Bottom of the lowest band, from local energies, in a body-centred orthorhombic lattice with space group Iba2

A particle in the infinite continuum has H = −∇² + V, where

V = −4 C₁ − 4 C₂ + 6 C₃
C₁ = sin 2z
C₂ = cos x cos y
C₃ = sin 2x sin y cos z

The coordinates are the phases bᵢ·r of the conventional cell's reciprocal basis, so ∇² = ∂x² + 1.5∂y² + 0.5∂z², with energies in units of ħ²b₁²/2m. Reciprocal vectors G = (h, j, l) have integer entries with h + j + l even, and |G|² = h² + 1.5j² + 0.5l². Bound the least energy E₀, which is measured from V's mean.

Bounds and percentage ranges are rounded outwards (lower limits down, upper ones up). Percentages come from the printed numbers.

Term by term V ≥ −(4×1 + 4×1 + 6×1) = −14, and subdividing the cell proves V ≥ v = −9.49. To improve on E₀ ≥ −9.49, write H = (∇ + ∇S)†·(∇ + ∇S) + ε, with S real and periodic. Here ε = V + ∇²S − |∇S|² is the local energy of exp(−S). The first term is nonnegative and annihilates exp(−S), so min ε ≤ E₀ ≤ max ε (Barta).

Build S from C₁, C₂ and C₃. Each symmetrized wave C below has −∇²C = tC, so its coefficient in ∇Cᵢ·∇Cⱼ is that in CᵢCⱼ times (tᵢ + tⱼ − t)/2.

wave | t | size at most
C₁ | 2 | 1
C₂ | 2.5 | 1
C₃ | 6 | 1
C₄ = cos 2z | 2 | 1
C₅ = cos 2x | 4 | 1
C₆ = cos x cos y sin 2z | 4.5 | 1
C₇ = sin 2x sin y sin z | 6 | 1
C₈ = cos 2y | 6 | 1
C₉ = sin x sin 2y cos z | 7.5 | 1
C₁₀ = cos 2y cos 2z | 8 | 1
C₁₁ = cos 4z | 8 | 1
C₁₂ = cos 2x cos 2y | 10 | 1
C₁₃ = sin 2x sin y sin 3z | 10 | 1
C₁₄ = sin 3x sin 2y cos z | 15.5 | 1
C₁₅ = cos 4x | 16 | 1
C₁₆ = cos 4x cos 2z | 18 | 1
C₁₇ = cos 4x cos 2y | 22 | 1
C₁₈ = cos 4x cos 2y cos 2z | 24 | 1

C₁² = 1/2 − (1/2) C₁₁, so |∇C₁|² = 1 + C₁₁
C₁C₂ = C₆, so ∇C₁·∇C₂ = 0
C₁C₃ = (1/2) C₇ + (1/2) C₁₃, so ∇C₁·∇C₃ = (1/2) C₇ − (1/2) C₁₃
C₂² = 1/4 + (1/4) C₅ + (1/4) C₈ + (1/4) C₁₂, so |∇C₂|² = 5/8 + (1/8) C₅ − (1/8) C₈ − (5/8) C₁₂
C₂C₃ = (1/4) C₉ + (1/4) C₁₄, so ∇C₂·∇C₃ = (1/8) C₉ − (7/8) C₁₄
C₃² = 1/8 + (1/8) C₄ − (1/8) C₈ − (1/8) C₁₀ − (1/8) C₁₅ − (1/8) C₁₆ + (1/8) C₁₇ + (1/8) C₁₈, so |∇C₃|² = 3/4 + (5/8) C₄ − (3/8) C₈ − (1/4) C₁₀ + (1/4) C₁₅ + (3/8) C₁₆ − (5/8) C₁₇ − (3/4) C₁₈

For S = s₁C₁ + s₂C₂ + s₃C₃, ε has mean −s₁² − 0.625 s₂² − 0.75 s₃², and its terms include C₁ times −4 − 2 s₁, C₂ times −4 − 2.5 s₂ and C₃ times 6 − 6 s₃.

The coefficients −2, −1.6 and 1 would make ∇²S cancel V. Tuned for a term-by-term estimate, S = −0.21 C₁ − 0.44 C₂ + 0.59 C₃ gives
ε = −0.426175 − 3.58 C₁ − 2.9 C₂ + 2.46 C₃ − 0.2175625 C₄ − 0.0242 C₅ + 0.1239 C₇ + 0.1547375 C₈ + 0.0649 C₉ + 0.087025 C₁₀ − 0.0441 C₁₁ + 0.121 C₁₂ − 0.1239 C₁₃ − 0.4543 C₁₄ − 0.087025 C₁₅ − 0.1305375 C₁₆ + 0.2175625 C₁₇ + 0.261075 C₁₈.
The waves add up to at most 11.052 in size, so E₀ ≥ −11.48, which is no better than v.

Tuned for the true minimum, S = −0.78 C₁ − 0.65 C₂ + 0.62 C₃ gives
ε = −1.1607625 − 2.44 C₁ − 2.375 C₂ + 2.28 C₃ − 0.24025 C₄ − 0.0528125 C₅ + 0.4836 C₇ + 0.1969625 C₈ + 0.10075 C₉ + 0.0961 C₁₀ − 0.6084 C₁₁ + 0.2640625 C₁₂ − 0.4836 C₁₃ − 0.70525 C₁₄ − 0.0961 C₁₅ − 0.14415 C₁₆ + 0.24025 C₁₇ + 0.2883 C₁₈.
Subdivision proves −5.14 ≤ ε ≤ 5.0 everywhere.

Since min ε is concave in S, it can be maximized numerically, and then proved by subdivision. The listed waves join S in order of their terms' sizes in the last ε above. The shortfall is measured from the upper end of −3.957 ≤ E₀ ≤ −3.956, which Ritz's method and a Schur complement give in 449 fully symmetric functions (the ground state is positive, so it has that symmetry).

waves in S | rounded coefficients of C₁, C₂, C₃ | E₀ ≥ | relative shortfall | time
C₁, C₂ and C₃ | −0.78, −0.65, 0.62 | −5.14 | 30% | 0.2 s
+ C₁₁, C₁₄ | −1.1, −0.67, 0.61 | −4.89 | 24% | 0.4 s
+ C₇, C₁₃, C₁₈ | −1.1, −0.76, 0.69 | −4.78 | 21% | 1.1 s
+ C₄, C₈, C₁₂, C₁₆, C₁₇ | −1.1, −0.99, 0.76 | −4.42 | 12% | 0.9 s
+ C₅, C₆, C₉, C₁₀, C₁₅ | −1.1, −1.00, 0.77 | −4.27 | 7.9% | 0.97 s
+ 18 more from the previous row's ε | −1.2, −1.1, 0.83 | −4.12 | 4.1% | 1.8 s

Add one wave to C₁, C₂ and C₃ and optimize again, for six of the 15 others. C₁₁ with a rounded coefficient of −0.066 gives E₀ ≥ −4.92 (removing 19% of the shortfall), C₁₂ with 0.019 gives −5.02 (10%), C₁₄ with 0.012 gives −5.11 (2.5%) and C₁₈ with 0.021 gives −4.96 (15%). C₇ and C₁₃ each remove little or nothing.

Second-order perturbation theory gives −4²×(1/2)/2 − 4²×(1/4)/2.5 − 6²×(1/8)/6 ≈ −6.350, which is provably too low, by 60% to 61% of |E₀|.